Cutting fulminene into fragments: lower bounds in the Hubbard model

The molecule is C₂₆H₁₆, with the SMILES c1ccc2c(c1)ccc1c2ccc2c3ccc4ccccc4c3ccc12. Its 26 carbons, numbered in that order, have one π orbital each, and the 31 bonds are 1–2–3–4–5–6, 7–8–…–26, 1–6, 4–10, 5–7, 9–26, 13–26, 14–23 and 17–22. The Hamiltonian is H = −t Σ hᵢⱼ + U Σ nᵢ↑nᵢ↓, where hᵢⱼ = Σσ (c†ᵢσ cⱼσ + h.c.) hops along a bond. Here t = 1 and U = 3, so energies are in units of t.

We bound E₀, the lowest energy of this finite lattice model with 26 π electrons, using interacting pieces of at most six atoms.

Bounds are rounded outwards (lower ones down, upper ones up), unless marked “about”. Gaps and percentages come from the printed numbers.

From above, the best determinant found, which breaks spin symmetry with |n↑ − n↓| up to 0.60, gives −18.002 and a matrix-product state of bond dimension 300 gives E₀ ≤ −20.918, with a hopping energy of −32.8. For a lower bound, put xᵢ = nᵢ − 1 and qᵢ = xᵢ²/2. Since Σxᵢ = 0, the on-site terms equal 3Σqᵢ. If H is cut into pieces, E₀ is at least the sum of their lowest eigenvalues, each taken over all electron numbers N and spins S (Anderson's bound).

Start with the bonds. Each term is shared equally among those of the 31 pieces that contain it. Like pieces share a row.

piece | how many | N, S | energy ≥
−h₁₂ + (3/2)(q₁ + q₂) | 10 | 2, 0 | −1.38601
−h₃₄ + (3/2)q₃ + q₄ | 12 | 2, 0 | −1.47039
−h₄₅ + q₄ + q₅ | 9 | 2, 0 | −1.56156

So E₀ ≥ −10×1.38601 − 12×1.47039 − 9×1.56156 = −45.55882. The pieces' ground states disagree: ⟨q₄⟩ is 0.175 in {3, 4} but 0.189 in {4, 10} (the symmetry-averaged trial state has 0.167). Moving a little of a term to the piece where it contributes the higher energy raises the sum.

The next table tunes the shares, then adds a free-electron piece that spans the whole graph (its minimum is −Σ|one-electron levels|), and then lets overlapping pieces trade terms Sᵢ·Sⱼ, xᵢxⱼ and longer hops that cancel in the sum.

pieces | how many | atoms in each | equal | tuned | free piece | trades | gap/hopping energy | seconds
bonds | 31 | 2 | −45.56 | −45.50 | −32.03 | −32.03 | 34% | 2.8
stars (an atom and its neighbours) | 26 | 3–4 | −27.53 | −24.74 | −24.74 | −24.68 | 11% | 4.9
connected triples | 46 | 3 | −30.63 | −28.49 | −26.84 | −26.78 | 18% | 11
hexagons | 6 | 6 | −26.45 | −26.40 | −25.01 | −24.83 | 12% | 6.2
connected sets of four | 80 | 4 | −30.75 | −24.35 | −24.35 | −23.39 | 7.5% | 45
bonds with all their neighbours | 31 | 4–6 | −27.33 | −24.00 | −24.00 | −22.66 | 5.3% | 62

For the bonds with all their neighbours, the three steps remove 52%, 0% and 21% of the equal shares' gap. The stars end above the hexagons, although the latter have up to six atoms. Without the free piece, the tuned bonds do worse than simply dropping U, which gives about −36.69.

Here is a whole certificate on the stars, with the shares from the column “tuned” rounded. Copies are images under the twofold symmetry of H. A piece's slack is its mean in the symmetry-averaged trial state less its bound.

piece | copies | N, S | energy ≥ | slack
−0.5h₁₂ − 0.6h₂₃ − 0.2q₁ + 2.8q₂ + 0.5q₃ | 2 | 2, 0 or 4, 0 | −0.973 | 0.131
−0.5h₁₂ − 0.6h₁₆ + 2.9q₁ − 0.2q₂ + 0.8q₆ | 2 | 2, 0 or 4, 0 | −0.908 | 0.121
−0.4h₁₆ − 0.3h₅₆ + 0.3q₁ − 0.1q₅ + 1.9q₆ | 2 | 2, 0 or 4, 0 | −0.607 | 0.101
−0.4(h₂₃ + h₃₄) + 0.4q₂ + 2.2q₃ − 0.1q₄ | 2 | 3, 1/2 | −0.668 | 0.115
−0.6h₃₄ − 0.5(h₄₅ + h₄,₁₀) + 0.3q₃ + 3.1q₄ | 2 | tie, 3 to 5 electrons | −1.194 | 0.195
−0.5h₄₅ − 0.7(h₅₆ + h₅₇) + 3.2q₅ + 0.3q₆ + 0.2q₇ | 2 | 4, 1 | −1.490 | 0.238
−0.5(h₄,₁₀ + h₉,₁₀) − 0.6h₁₀,₁₁ + 3.1q₁₀ + 0.1q₁₁ | 2 | tie, 3 to 5 electrons | −1.221 | 0.208
−0.3h₅₇ − 0.4h₇₈ − 0.1q₅ + 2.1q₇ + 0.4q₈ | 2 | 2, 0 or 4, 0 | −0.565 | 0.096
−0.6h₇₈ − 0.4h₈₉ + 0.7q₇ + 2.5q₈ − 0.1q₉ | 2 | 2, 0 or 4, 0 | −0.854 | 0.119
−0.6h₈₉ − 0.5(h₉,₁₀ + h₉,₂₆) + 0.1q₈ + 3.1q₉ | 2 | tie, 3 to 5 electrons | −1.221 | 0.211
−0.5(h₉,₂₆ + h₁₃,₂₆) − 0.6h₂₅,₂₆ + 0.1q₂₅ + 3.1q₂₆ | 2 | tie, 3 to 5 electrons | −1.221 | 0.205
−0.4h₁₀,₁₁ − 0.5h₁₁,₁₂ − 0.1q₁₀ + 2.4q₁₁ + 0.5q₁₂ | 2 | 3, 1/2 | −0.752 | 0.113
−0.5h₁₁,₁₂ − 0.4h₁₂,₁₃ + 0.5q₁₁ + 2.4q₁₂ − 0.1q₁₃ | 2 | 3, 1/2 | −0.752 | 0.115

So E₀ ≥ −2×0.973 − 2×0.908 − 2×0.607 − 2×0.668 − 2×1.194 − 2×1.490 − 2×1.221 − 2×0.565 − 2×0.854 − 2×1.221 − 2×1.221 − 2×0.752 − 2×0.752 = −24.852. The slacks of all copies add up to 3.936, which is this certificate's gap up to rounding, and 12% of that lies in the piece on {4, 5, 6, 7} and its image. The best entry in the table of all the cuts gives −22.66 ≤ E₀ ≤ −20.918.